Density-matrix bounds for H₂NS⁻ as the N–S bond stretches, (6e, 6o)

The model geometry is Cs, with these bond lengths in Å: N–S 1.83; each N–H 1.02. Angles: H1–N–H2 102°, H1–N–S 105°. From there N–S is set to r = 1.6, 1.83, 2.2, 2.7, 3.1, 3.7 and 4.6 Å, the pieces moving rigidly. At each point H is the Coulomb Hamiltonian of 6 electrons in the 6 natural orbitals of a ¹A′ CASSCF/cc-pVDZ solution, with 10 inner orbitals (8 a′, 2 a″) kept full. This finite model is defined by its integrals in double precision, and its lower bounds say nothing about the continuum.

Orbitals at 1.83 Å (Cs labels; main atomic weights):
1 (a′): σ(N–H); N 2p 56%, H 1s 35%
2 (a″): σ(N–H); N 2p 57%, H 1s 42%
3 (a′): σ(N–S); N 2p 53%, S 3p 39%
4 (a′): σ*(N–S); S 3p 50%, N 2p 26%, non-valence 10%
5 (a″): σ*(N–H); H 1s 54%, N 2p 36%
6 (a′): σ*(N–H); H 1s 51%, N 2p 24%, non-valence 11%

E(r) is H's lowest singlet eigenvalue, in millihartree (mEh) from −453.105 hartree. The correlation energy will mean its depth below the restricted Hartree–Fock solution of H that is reached from Φ, the closed-shell determinant of these orbitals with most weight in that state. How do the lower bounds hold up along this path, and do MP2 or coupled cluster fall below them?

Energy bounds are rounded outwards (lower ones down, upper ones up), and MP2, CCSD and CCSD(T) energies towards E. The bounds' gaps, and the percentages that follow, come from the printed numbers.

⟨H⟩ is linear in the one- and two-electron density matrices (the moments), so its minimum under conditions that every state obeys is a lower bound, here certified in interval arithmetic. The minimizing moments are called the optimum. With annihilators a, occupations n = a†a and their total N, ⟨B†B⟩ ≥ 0 for any linear combination B of monomials aa (D), a†a† (Q) or a†a (G). For aaa (T1) or a†aa (T2), the three-electron terms cancel in ⟨B†B + BB†⟩ ≥ 0. The moments are spin-invariant, and obey the sum rules ⟨X(N − 6)⟩ = ⟨XS_z⟩ = 0 for X = 1 or a†a.

Full CI gives the trial state Ψ (¹A′), which is numerically exact, so the gaps below are the lower bounds' own slack.
r | natural occupations | weight of Φ | correlation energy | E ≤
1.6 Å | 1.98 1.98 1.98 0.02 0.02 0.02 | 0.97 | 74.4 | −46.982
1.83 Å | 1.98 1.97 1.97 0.03 0.02 0.02 | 0.96 | 81.7 | −81.619
2.2 Å | 1.98 1.97 1.91 0.09 0.03 0.03 | 0.93 | 96.1 | −64.452
2.7 Å | 1.98 1.97 1.71 0.29 0.03 0.02 | 0.84 | 126 | −26.775
3.1 Å | 1.98 1.97 1.47 0.53 0.02 0.02 | 0.72 | 157 | −11.581
3.7 Å | 1.98 1.98 1.20 0.80 0.02 0.02 | 0.58 | 198 | −5.075
4.6 Å | 1.98 1.98 1.04 0.96 0.02 0.02 | 0.51 | 229 | −4.248

Lower bounds, with each gap as a share of the correlation energy:
r | DQ | DQG | DQG+T1 | DQG+T1+T2
1.6 Å | −345 (401%) | −50.43 (4.6%) | −47.959 (1.3%) | −47.156 (0.23%)
1.83 Å | −407 (398%) | −85.68 (5.0%) | −82.848 (1.5%) | −81.852 (0.29%)
2.2 Å | −404 (353%) | −69.56 (5.3%) | −66.068 (1.7%) | −64.732 (0.29%)
2.7 Å | −347 (254%) | −32.42 (4.5%) | −28.164 (1.1%) | −26.980 (0.16%)
3.1 Å | −325 (200%) | −17.24 (3.6%) | −12.567 (0.63%) | −11.730 (0.095%)
3.7 Å | −319 (159%) | −10.80 (2.9%) | −5.741 (0.34%) | −5.173 (0.049%)
4.6 Å | −322 (139%) | −9.93 (2.5%) | −4.731 (0.21%) | −4.321 (0.032%)
mean seconds | 0.08 | 0.2 | 0.3 | 1.1

Next is the DQG optimum, uncertified. An eigenvalue is the least value of a condition's mean square over B with coefficients of norm 1 (– if above −10⁻⁵).
r | DQG gap | largest difference from Ψ's occupations | T1 eigenvalue | T2 eigenvalue | gap closed by T1
1.6 Å | 3.448 | 0.0022 | −0.0032 | −0.0043 | 72%
1.83 Å | 4.061 | 0.0029 | −0.0036 | −0.0051 | 70%
2.2 Å | 5.108 | 0.0060 | −0.0043 | −0.0068 | 68%
2.7 Å | 5.645 | 0.0037 | −0.0055 | −0.0085 | 75%
3.1 Å | 5.659 | 0.0040 | −0.0059 | −0.010 | 83%
3.7 Å | 5.725 | 0.0042 | −0.0065 | −0.012 | 88%
4.6 Å | 5.682 | 0.0042 | −0.0069 | −0.013 | 91%

At 1.83 Å, Ψ has the leading weights |222000⟩ 0.959, |220200⟩ 0.012, |112011⟩ 0.0077 (digits are occupations of that point's natural orbitals, in order). The DQG optimum violates T1, for example on orbitals 2 [σ(N–H)] and 5, 6 [σ*(N–H)]. Take B₁ = a₆↓a₆↑a₂↑ and B₂ = a₅↓a₅↑a₂↑ (braces are anticommutators).
rounded mean of | Ψ | DQG
{B₁†, B₁} = n₂↑n₆↑n₆↓ + (1−n₂↑)(1−n₆↑)(1−n₆↓) = 1 − n₂↑ − n₆↑ − n₆↓ + n₂↑n₆↑ + n₂↑n₆↓ + n₆↑n₆↓ | 0.0120 | 0.0127
{B₂†, B₂} = n₂↑n₅↑n₅↓ + (1−n₂↑)(1−n₅↑)(1−n₅↓) | 0.0015 | 0.0000
{B₁†, B₂} = [n₂↑ + (1−n₂↑)]a†₆↑a†₆↓a₅↓a₅↑ = a†₆↑a†₆↓a₅↓a₅↑ | 0.0036 | 0.0046
In the last column B₂ has a mean square of about zero, which by Cauchy–Schwarz leaves no room for such a cross term. For B = B₁ − 2B₂, ⟨B†B + BB†⟩ = 0.0127 + 4×0.0000 − 4×0.0046 = −0.0057, against 0.0036 in Ψ. Alone, this 2×2 block gives E ≥ −85.61, closing 1.7% of the gap.

That optimum also violates T2, for example on orbitals 1, 2 [σ(N–H)] and 5 [σ*(N–H)]. Take B₁ = a†₂↓a₅↑a₁↑ and B₂ = a†₁↓a₅↑a₂↑.
rounded mean of | Ψ | DQG
{B₁†, B₁} = n₁↑(1−n₂↓)n₅↑ + (1−n₁↑)n₂↓(1−n₅↑) = n₂↓ − n₁↑n₂↓ + n₁↑n₅↑ − n₂↓n₅↑ | 0.0120 | 0.0133
{B₂†, B₂} = (1−n₁↓)n₂↑n₅↑ + n₁↓(1−n₂↑)(1−n₅↑) | 0.0016 | −0.0002
{B₁†, B₂} = −[n₅↑ + (1−n₅↑)]a†₁↑a†₁↓a₂↓a₂↑ = −a†₁↑a†₁↓a₂↓a₂↑ | −0.0036 | −0.0044
The last column's −0.0002 for B₂ is already impossible, and the cross term makes it worse. For B = B₁ + 2B₂, ⟨B†B + BB†⟩ = 0.0133 − 4×0.0002 − 4×0.0044 = −0.0051, against 0.0040 in Ψ. Alone, this 2×2 block gives E ≥ −85.61, closing 1.7% of the gap.

At 3.7 Å, where the DQG gap is largest in mEh, Ψ has the leading weights |222000⟩ 0.585, |220200⟩ 0.390, |112011⟩ 0.0054. The DQG optimum violates T1, for example on orbitals 1 [σ(N–H)], 3 [σ(N–S)], 4 [σ*(N–S)] and 5 [σ*(N–H)]. Take B₁ = a₄↓a₄↑a₁↑ and B₂ = a₅↓a₄↑a₃↑.
rounded mean of | Ψ | DQG
{B₁†, B₁} = n₁↑n₄↑n₄↓ + (1−n₁↑)(1−n₄↑)(1−n₄↓) = 1 − n₁↑ − n₄↑ − n₄↓ + n₁↑n₄↑ + n₁↑n₄↓ + n₄↑n₄↓ | 0.4012 | 0.4023
{B₂†, B₂} = n₃↑n₄↑n₅↓ + (1−n₃↑)(1−n₄↑)(1−n₅↓) | 0.0017 | 0.0003
{B₁†, B₂} = [n₄↑ + (1−n₄↑)]a†₁↑a†₄↓a₅↓a₃↑ = a†₁↑a†₄↓a₅↓a₃↑ | 0.0179 | 0.0348
In the last column the cross term's size exceeds the Cauchy–Schwarz limit √(0.4023×0.0003) = 0.0110. For B = B₁ − 8B₂, ⟨B†B + BB†⟩ = 0.4023 + 64×0.0003 − 16×0.0348 = −0.1353, against 0.2236 in Ψ. Alone, this 2×2 block gives E ≥ −10.19, closing 11% of the gap.

That optimum also violates T2, for example on orbitals 1 [σ(N–H)], 3 [σ(N–S)], 4 [σ*(N–S)] and 5 [σ*(N–H)]. Take B₁ = a†₃↓a₄↓a₁↑ and B₂ = a†₃↓a₅↓a₃↑.
rounded mean of | Ψ | DQG
{B₁†, B₁} = n₁↑(1−n₃↓)n₄↓ + (1−n₁↑)n₃↓(1−n₄↓) = n₃↓ − n₁↑n₃↓ + n₁↑n₄↓ − n₃↓n₄↓ | 0.402 | 0.403
{B₂†, B₂} = n₃↑(1−n₃↓)n₅↓ + (1−n₃↑)n₃↓(1−n₅↓) | 0.002 | 0.000
{B₁†, B₂} = [(1−n₃↓) + n₃↓]a†₁↑a†₄↓a₅↓a₃↑ = a†₁↑a†₄↓a₅↓a₃↑ | 0.018 | 0.035
In the last column B₂ has a mean square of about zero, which by Cauchy–Schwarz leaves no room for such a cross term. For B = B₁ − 8B₂, ⟨B†B + BB†⟩ = 0.403 + 64×0.000 − 16×0.035 = −0.157, against 0.242 in Ψ. Alone, this 2×2 block gives E ≥ −10.38, closing 7.3% of the gap.

At 4.6 Å, Ψ has the leading weights |222000⟩ 0.508, |220200⟩ 0.468, |112011⟩ 0.0048. The DQG optimum violates T1, for example on orbitals 1 [σ(N–H)], 3 [σ(N–S)], 4 [σ*(N–S)] and 5 [σ*(N–H)]. Take B₁ = a₄↓a₄↑a₁↑ and B₂ = a₅↓a₄↑a₃↑.
rounded mean of | Ψ | DQG
{B₁†, B₁} = n₁↑n₄↑n₄↓ + (1−n₁↑)(1−n₄↑)(1−n₄↓) = 1 − n₁↑ − n₄↑ − n₄↓ + n₁↑n₄↑ + n₁↑n₄↓ + n₄↑n₄↓ | 0.4785 | 0.4790
{B₂†, B₂} = n₃↑n₄↑n₅↓ + (1−n₃↑)(1−n₄↑)(1−n₅↓) | 0.0017 | 0.0001
{B₁†, B₂} = [n₄↑ + (1−n₄↑)]a†₁↑a†₄↓a₅↓a₃↑ = a†₁↑a†₄↓a₅↓a₃↑ | −0.0194 | −0.0373
In the last column the cross term's size exceeds the Cauchy–Schwarz limit √(0.4790×0.0001) = 0.0069. For B = B₁ + 8B₂, ⟨B†B + BB†⟩ = 0.4790 + 64×0.0001 − 16×0.0373 = −0.1114, against 0.2769 in Ψ. Alone, this 2×2 block, the better of two tried, gives E ≥ −9.21, closing 13% of the gap.

MP2, CCSD (iterated from the CISD amplitudes) and CCSD(T) are floating-point values for the same H, on the restricted Hartree–Fock solution that Φ relaxes to. A value below a lower bound is marked with the first rung that shows it. Unmarked values lie above E.
r | HOMO–LUMO gap (hartree) | MP2 | CCSD | CCSD(T)
1.6 Å | 1.28 | −35.5 | −46.64 | −46.787
1.83 Å | 1.00 | −68.7 | −81.17 | −81.35
2.2 Å | 0.64 | −46.6 | −63.87 | −64.01
2.7 Å | 0.38 | 6.5 | −25.98 | −26.33
3.1 Å | 0.27 | 37.6 | −10.69 | −12.61 < DQG+T1
3.7 Å | 0.19 | 55.9 | −4.52 | −14.2 < DQG
4.6 Å | 0.13 | 42.9 | −4.385 < DQG+T1+T2 | −33.9 < DQG
CCSD(T) is below this H's exact energy at 3.1 Å, 3.7 Å and 4.6 Å, at 4.6 Å by at least −4.321 − (−33.9) = 29.579 mEh (13% of the correlation energy). CCSD is below this H's exact energy at 4.6 Å, by at least −4.321 − (−4.385) = 0.064 mEh (0.028% of the correlation energy).

One point's lower bound and another's upper bound enclose E(4.6 Å) − E(1.83 Å), which the trial energies put at 77.371.
conditions | at least | at most | width over that
DQG | −9.93 − (−81.619) = 71.689 | −4.248 − (−85.68) = 81.432 | 13%
DQG+T1 | −4.731 − (−81.619) = 76.888 | −4.248 − (−82.848) = 78.6 | 2.2%
DQG+T1+T2 | −4.321 − (−81.619) = 77.298 | −4.248 − (−81.852) = 77.604 | 0.40%
DQG proves that 1.83 Å is the lowest of these points in this orbital space, whereas DQ cannot rule out 1.6 Å, 2.2 Å, 2.7 Å, 3.1 Å, 3.7 Å or 4.6 Å.